A sum of squares for a multi-spin Ising model in a transverse field on a ring of eight sites

Each site has a spin ½ with Pauli matrices X, Y, Z, and a string is a product of these. Enclose the lowest eigenvalue E₀ of
  (a) H = 3Z₁Z₂Z₃ + 3Z₆Z₇Z₈ + 3Z₅Z₆Z₇ + 3Z₁Z₇Z₈ + 3Z₃Z₄Z₅ + 3Z₂Z₃Z₄ + 3Z₄Z₅Z₆ + 3Z₁Z₂Z₈ − 2X₁ − 2X₂ − 2X₃ − 2X₄ − 2X₅ − 2X₆ − 2X₇ − 2X₈
  (b) H = Z₁Z₂Z₃ + Z₆Z₇Z₈ + Z₅Z₆Z₇ + Z₁Z₇Z₈ + Z₃Z₄Z₅ + Z₂Z₃Z₄ + Z₄Z₅Z₆ + Z₁Z₂Z₈ − X₁ − X₂ − X₃ − X₄ − X₅ − X₆ − X₇ − X₈
  (c) H = −2Z₁Z₂Z₃ − 2Z₆Z₇Z₈ − 2Z₅Z₆Z₇ − 2Z₁Z₇Z₈ − 2Z₃Z₄Z₅ − 2Z₂Z₃Z₄ − 2Z₄Z₅Z₆ − 2Z₁Z₂Z₈ − X₁ − X₂ − X₃ − X₄ − X₅ − X₆ − X₇ − X₈

Bounds are rounded outwards (lower ones down, upper ones up). Percentages come from the rounded numbers as printed.

(a) Giving each term its own lowest eigenvalue, E₀ ≥ −40. The aim is to write the energy as a constant plus squares A†A, whose means cannot be negative. H is unchanged by the site permutations (1 2 3 4 5 6 7 8) and (1 3)(4 8)(5 7). Average the ground state over the group that these generate, and write ≃ between operators that then have equal means. Then H ≃ 24Z₁Z₂Z₃ − 16X₁. In A†A, two strings with real coefficients leave a cross term only if they commute, and a relative factor i reverses that. Take
  A₁ = 12 + 10Z₄Z₅Z₆ − 8X₆ − 3iZ₃Z₄Y₅ + 3iZ₅Y₆Z₇
    A₁†A₁ = 326 + 240Z₄Z₅Z₆ − 192X₆ − 60Z₃X₅Z₆ + 60Z₄X₆Z₇ + 48Z₅Z₆Z₇ ≃ 326 + 288Z₁Z₂Z₃ − 192X₁
Let W = A₁†A₁, and compare it with the energy term by term:
operator | coefficient in W | in 12H
Z₁Z₂Z₃ | 288 | 288
X₁ | −192 | −192
1 | 326 | 0
So 12H ≃ W − 326. As ⟨W⟩ ≥ 0, E₀ ≥ −163/6 ≥ −27.1667.

For an upper bound, take these blocks side by side (unnormalized, with Z = 1 on ↑):
  |↑↓⟩ + |↓↑⟩ + 7|↓↓⟩ on sites 1 and 8, with ⟨X₁⟩ = ⟨X₈⟩ = 14/51, ⟨Z₁⟩ = ⟨Z₈⟩ = −49/51, ⟨Z₁Z₈⟩ = 47/51
  |↑↓↓⟩ + |↓↑↓⟩ + |↓↓↑⟩ + 7|↓↓↓⟩ on sites 2, 3 and 4, with ⟨X₂⟩ = ⟨X₃⟩ = ⟨X₄⟩ = 7/26, ⟨Z₂⟩ = ⟨Z₄⟩ = −25/26, ⟨Z₂Z₃⟩ = ⟨Z₃Z₄⟩ = 12/13, ⟨Z₂Z₃Z₄⟩ = −23/26
  |↑↓↓⟩ + |↓↑↓⟩ + |↓↓↑⟩ + 7|↓↓↓⟩ on sites 5, 6 and 7, with ⟨X₅⟩ = ⟨X₆⟩ = ⟨X₇⟩ = 7/26, ⟨Z₅⟩ = ⟨Z₇⟩ = −25/26, ⟨Z₅Z₆⟩ = ⟨Z₆Z₇⟩ = 12/13, ⟨Z₅Z₆Z₇⟩ = −23/26
A term's mean is the product of its parts' means in the blocks. This gives ⟨H⟩ = 3·(−49/51)·(12/13) + 3·(12/13)·(−49/51) + 3·(−23/26) + 3·(47/51)·(−25/26) + 3·(12/13)·(−25/26) + 3·(−23/26) + 3·(−25/26)·(12/13) + 3·(47/51)·(−25/26) − 2·(14/51) − 2·(7/26) − 2·(7/26) − 2·(7/26) − 2·(7/26) − 2·(7/26) − 2·(7/26) − 2·(14/51) ≤ −25.5999.

Hence −27.1667 ≤ E₀ ≤ −25.5999, a gap of 6.1% of the trial energy's depth below the spectrum's mean (at 0). Numerically (uncertified) E₀ ≈ −25.8815, so the lower bound has 82% of the slack.

(b) Term by term, E₀ ≥ −16. Average as before. Then H ≃ 8Z₁Z₂Z₃ − 8X₁. Take
  A₁ = 7 + 5Z₂Z₃Z₄ − 5X₂ + iZ₁Y₂Z₃ − iZ₂Y₃Z₄ + iY₁Z₂Z₈ + Z₁Z₄ − Z₂Z₅
    A₁†A₁ = 104 + 70Z₂Z₃Z₄ − 70X₂ + 14Z₁Z₄ − 14Z₂Z₅ − 10X₃ + 20Z₁Z₂Z₃ − 10Z₃Z₄Z₅ + 10Y₂Y₃Z₄ − 10Y₁Y₂Z₈ − 2Z₁X₂X₃Z₄ + 2X₁X₂Z₃Z₈ − 2Z₁X₂Z₃Z₅ − 2Y₁Y₃Z₄Z₈ + 2X₁Z₂Z₄Z₈ − 2Z₁Z₂Z₄Z₅ ≃ 104 + 80Z₁Z₂Z₃ − 80X₁ − 2Z₁Y₂Y₄Z₅ − 2Z₁Z₂Z₄Z₅
Let W = A₁†A₁:
operator | in W | in 10H
Z₁Z₂Z₃ | 80 | 80
X₁ | −80 | −80
Z₁Y₂Y₄Z₅ | −2 | 0
Z₁Z₂Z₄Z₅ | −2 | 0
1 | 104 | 0
So 10H ≃ W − 104 + 2Z₁Y₂Y₄Z₅ + 2Z₁Z₂Z₄Z₅. As ⟨W⟩ ≥ 0 and no string's mean exceeds 1 in size, E₀ ≥ (−104 − 2 − 2)/10 = −54/5 = −10.8.

For an upper bound, take these blocks side by side:
  |↑↑↓⟩ + |↑↓↓⟩ + |↓↑↑⟩ + |↓↑↓⟩ + |↓↓↑⟩ + 6|↓↓↓⟩ on sites 1, 2 and 3, with ⟨X₁⟩ = ⟨X₃⟩ = 14/41, ⟨Z₁⟩ = ⟨Z₃⟩ = −37/41, ⟨X₂⟩ = 16/41, ⟨Z₁Z₂⟩ = ⟨Z₂Z₃⟩ = 35/41, ⟨Z₁Z₂Z₃⟩ = −35/41
  |↑↑↓⟩ + |↑↓↓⟩ + |↓↑↑⟩ + |↓↑↓⟩ + |↓↓↑⟩ + 6|↓↓↓⟩ on sites 4, 5 and 6, with ⟨X₄⟩ = ⟨X₆⟩ = 14/41, ⟨Z₄⟩ = ⟨Z₆⟩ = −37/41, ⟨X₅⟩ = 16/41, ⟨Z₄Z₅⟩ = ⟨Z₅Z₆⟩ = 35/41, ⟨Z₄Z₅Z₆⟩ = −35/41
  |↑↑⟩ + |↑↓⟩ + |↓↑⟩ + 5|↓↓⟩ on sites 7 and 8, with ⟨X₇⟩ = ⟨X₈⟩ = 3/7, ⟨Z₇⟩ = ⟨Z₈⟩ = −6/7, ⟨Z₇Z₈⟩ = 6/7
This gives ⟨H⟩ = −35/41 + (−37/41)·(6/7) + (35/41)·(−6/7) + (−37/41)·(6/7) + (−37/41)·(35/41) + (35/41)·(−37/41) − 35/41 + (35/41)·(−6/7) − 14/41 − 16/41 − 14/41 − 14/41 − 16/41 − 14/41 − 3/7 − 3/7 ≤ −9.2620.

Hence −10.8 ≤ E₀ ≤ −9.2620, a gap of 17% of the trial energy's depth below the spectrum's mean (at 0). Numerically E₀ ≈ −9.6427, so the lower bound has 75% of the slack.

(c) Term by term, E₀ ≥ −24. Average as before. Then H ≃ −16Z₁Z₂Z₃ − 8X₁. Take
  A₁ = 8 − 7Z₂Z₃Z₄ − 4X₂ − 2iZ₁Y₂Z₃ + 2iY₃Z₄Z₅
    A₁†A₁ = 137 − 112Z₂Z₃Z₄ − 64X₂ + 28Z₁X₂Z₄ − 28Z₂X₃Z₅ − 16Z₁Z₂Z₃ ≃ 137 − 128Z₁Z₂Z₃ − 64X₁
Let W = A₁†A₁:
operator | in W | in 8H
Z₁Z₂Z₃ | −128 | −128
X₁ | −64 | −64
1 | 137 | 0
So 8H ≃ W − 137. Thus E₀ ≥ −137/8 = −17.125.

For an upper bound, take these blocks side by side:
  7|↑↑↑⟩ + |↑↑↓⟩ + |↑↓↑⟩ + |↓↑↑⟩ on sites 1, 7 and 8, with ⟨X₁⟩ = ⟨X₇⟩ = ⟨X₈⟩ = 7/26, ⟨Z₁⟩ = ⟨Z₇⟩ = 25/26, ⟨Z₁Z₈⟩ = ⟨Z₇Z₈⟩ = 12/13, ⟨Z₁Z₇Z₈⟩ = 23/26
  7|↑↑↑⟩ + |↑↑↓⟩ + |↑↓↑⟩ + |↓↑↑⟩ on sites 2, 3 and 4, with ⟨X₂⟩ = ⟨X₃⟩ = ⟨X₄⟩ = 7/26, ⟨Z₂⟩ = ⟨Z₄⟩ = 25/26, ⟨Z₂Z₃⟩ = ⟨Z₃Z₄⟩ = 12/13, ⟨Z₂Z₃Z₄⟩ = 23/26
  7|↑↑⟩ + |↑↓⟩ + |↓↑⟩ on sites 5 and 6, with ⟨X₅⟩ = ⟨X₆⟩ = 14/51, ⟨Z₅⟩ = ⟨Z₆⟩ = 49/51, ⟨Z₅Z₆⟩ = 47/51
This gives ⟨H⟩ = −2·(25/26)·(12/13) − 2·(49/51)·(12/13) − 2·(47/51)·(25/26) − 2·(23/26) − 2·(12/13)·(49/51) − 2·(23/26) − 2·(25/26)·(47/51) − 2·(12/13)·(25/26) − 7/26 − 7/26 − 7/26 − 7/26 − 14/51 − 14/51 − 7/26 − 7/26 = −8287/507 ≤ −16.3451.

Hence −17.125 ≤ E₀ ≤ −16.3451, a gap of 4.8% of the trial energy's depth below the spectrum's mean (at 0). Numerically E₀ ≈ −16.6868, so the lower bound has 56% of the slack.